The lowest ¹S level of C⁴⁺, with all forces screened at κ = 5

Two electrons move in continuous space around a fixed nucleus of charge 6. In atomic units,
H = p₁²/2 + p₂²/2 − 6exp(−5r₁)/r₁ − 6exp(−5r₂)/r₂ + exp(−5r₁₂)/r₁₂.
The ¹S sector has L = 0, even parity and symmetry in the positions of 1 and 2. Its continuum starts at E∞, the screened 1s energy of C⁵⁺. Enclose its lowest level E₁, relative to the binding energy B₁ = E∞ − E₁, taking the bound on E₂ from a homotopy.

Bounds and the final range are rounded outwards (lower ends down, upper ends up). Gaps and shortfalls come from the printed numbers, unless stated otherwise.

The start. Dropping exp(−5r₁₂)/r₁₂ leaves H(0), two electrons in −6exp(−5r)/r. Counting nodes in interval arithmetic gives −1.338426 ≤ E∞ ≤ −1.338425. Every other orbital lies above −0.030, and twice that exceeds E∞, so below E∞ one electron stays in 1s. Screening raises a level by between 0 and 30:
orbital | Coulomb | screened ≥ | Coulomb + 30
1s | −18.0000 | −1.3385 | 12.0000
There is no 2s level below −0.03.
Adding E∞, the lowest ¹S levels of H(0) are at least −2.6770 (1s²) and −1.3685 (all the rest).

The homotopy. H(t) = H(0) + t exp(−5r₁₂)/r₁₂ increases with t, so E₂ ≥ −1.3685, which is H(0)'s bound, holds at t = 1 too, with no intermediate step.

Temple and Lehmann. Take the bound on E₂ as ρ = −1.3685. No level lies between E₁ and ρ, so (H − E₁)(H + 1.3685) ≥ 0. Any ψ with ⟨H⟩ < −1.3685 and variance σ² then gives E₁ ≥ ⟨H⟩ − σ²/(−1.3685 − ⟨H⟩). Temple's bound uses the lowest Rayleigh–Ritz function, and Lehmann's the function that maximizes the right-hand side, among
ψ = P(Ω) exp(−6r₁ − 2.5r₂) + P(Ω − 2) exp(−13r₁ − 13r₂) + (1 ↔ 2),
where each P(n) is any polynomial of degree n in r₁, r₂, r₁₂ (absent for n < 0). The table gives the Ritz upper bound, that function's variance, the two lower bounds, and the gap from Lehmann to Ritz.
Ω | terms | Ritz | σ² | Temple | Lehmann | gap/B₁ | seconds
0 | 1 | −1.76 | 19.1 | −51 | −51 | 53 | 0.03
1 | 4 | −1.936 | 32.8 | −60 | −41 | 42 | 0.04
2 | 11 | −2.233 | 1.45 | −4.0 | −2.84 | 0.65 | 0.1
3 | 23 | −2.255 | 1.31 | −3.8 | −2.50 | 0.26 | 0.2
4 | 42 | −2.264 | 0.208 | −2.50 | −2.291 | 0.029 | 0.5
5 | 69 | −2.2663 | 0.0654 | −2.340 | −2.2736 | 0.0079 | 1
6 | 106 | −2.2666 | 0.0118 | −2.280 | −2.2677 | 0.0012 | 2
7 | 154 | −2.26672 | 0.00333 | −2.2705 | −2.26697 | 2.7e-4 | 4
At Ω = 2, by the unrounded values, Lehmann gives up about 0.013 in ⟨H⟩ to cut σ² from 1.45 to 0.522. Interval arithmetic certifies −2.26697 ≤ E₁ ≤ −2.26672, and the upper bound gives the scale B₁ ≈ 0.9283.

A certificate of 8 terms:
ψ = (1 − 0.34r₂ − 1.1r₁ + 0.2r₁₂ + 0.75r₁r₂ + 2.7r₁²) exp(−6r₁ − 2.5r₂) + (0.24 + 2.5r₂) exp(−13r₁ − 13r₂) + (1 ↔ 2)
has ⟨H⟩ ≈ −2.20 and σ² ≈ 0.951. Subtracting 0.951/0.8315 gives E₁ ≥ −3.4, which is 1.2 B₁ short of the upper bound. Refitting without each term in turn, with unrounded coefficients, multiplies the shortfall by 33, 1.4, 4.7, 2.0, 2.1, 11, 1.8, 1.2. With so few terms the bound is still weaker than H(0)'s −2.6770.

What mattered for E₁. With the space at Ω = 6 restricted in one way at a time, the unrounded bounds lie this far from the unrounded Ritz value at Ω = 7, in units of B₁:
restriction | terms | Ritz above | Lehmann below
full space | 106 | 7.5e-5 | 0.0010
without exp(−13r₁ − 13r₂) | 84 | 1.3e-4 | 0.0095
no r₁₂ in P | 37 | 0.0074 | 1.2
even powers of r₁₂ in P | 64 | 0.0015 | 0.72
P linear in r₁₂ | 64 | 8.1e-4 | 0.18
P quadratic in r₁₂ | 83 | 1.5e-4 | 0.022

What follows. One unit of energy is about 27.211 eV, and the approximate values come from the lower ends. The last 2 columns show how far each lower bound falls short of the best upper one, divided by that level's scale.
k | Bₖ | ≈ Bₖ in eV | H(0) | Lehmann
1 | 0.92829 to 0.92855 | 25.3 | 0.44 | 2.7e-4
Any second ¹S level is bound by at most 0.031.